A Delsarte–Yudin test of the axes through an extended cyclic code of length 23 and dimension 6 over GF(3) as a ground state of 1/r⁴ on ℝP⁴⁵

N = 729 undirected axes in ℝ⁴⁶ act as classical particles. Two at an angle θ have the distance r = sin θ. The energy E sums 1/r⁴ over all 265356 pairs, and E₀ is its minimum. The candidate is the axes through the sequences of length 22 over GF(3) that obey the linear recurrence with characteristic polynomial z⁶ + z⁵ + z² + z + 2, each followed by its sum, with each symbol replaced by a vertex of an equilateral triangle centred at 0 and the whole vector normalized.

Bounds are rounded outwards (lower ones down, upper ones up). Unlike other decimals, differences from a bound (also as percentages) use its printed value.

Words that differ in w places have the inner product 1 − (3/46)w. The code is linear, and listing it gives each word's partners as 132 at w = 12, 220 at w = 14, 264 at w = 17, 110 at w = 18, 2 at w = 23. For axes these inner products are squared.

With t = cos²θ, a pair has f(t) = 1/(1 − t)². The zonal polynomials of ℝP⁴⁵ are P₁ = (46t − 1)/45, P₂ = (800t² − 96t + 1)/705, P₃ = (9360t³ − 2600t² + 150t − 1)/6909, … Decimals are calculated from unrounded values, and then rounded.
t | partners n | f | P₁ | P₂ | P₃
4/529 | 220 | 279841/275625 | −1/69 | 5967/13152527 | −1.5044×10⁻⁶
25/2116 | 264 | 1.024055 | −7/690 | −3.1979×10⁻⁵ | 6.1473×10⁻⁵
16/529 | 110 | 279841/263169 | 1/115 | −0.0016621 | 0.00020515
25/529 | 132 | 279841/254016 | 3/115 | −0.0024825 | 0.00018381
1/4 | 2 | 16/9 | 7/30 | 9/235 | 27/9212
So E/N = ½ Σ n f = 379.8299. The candidate's structure factors S_k = 1 + Σ n P_k are S₁ = 0, S₂ = 0.65745, S₃ = 1.0686, so it's a 1-design. Any configuration's S_k are sums of squares, and for h = Σ c_k P_k,
2E/N = 729c₀ − h(1) + Σ n (f − h) + Σ_(k≥1) c_k S_k.
A bound needs h ≤ f and c₁, c₂, … ≥ 0.

With S₁ = 0 the 728 partners have the mean t = 683/33488, so Jensen's inequality suggests a tangent nearby. At t = 1/49, f = 2401/2304 and f′ = 117649/55296, so the tangent is h = 98441/94208 + (588245/282624) P₁. The slack f − h = (2401/55296)(t − 1/49)²(73 − 49t)/(1 − t)² is nonnegative on [0, 1). Hence E₀/N ≥ (729c₀ − h(1))/2 = (729 × 98441/94208 − 2401/768)/2, and
379.314 ≤ E₀/N ≤ 379.830.

These bounds differ by 0.516, which is 30% of the 1.72 saved over random positions. Of the slack, 11.3% comes from t = 4/529, 6.1% from t = 25/2116, 3.4% from t = 16/529, 31.2% from t = 25/529 and 48.0% from t = 1/4.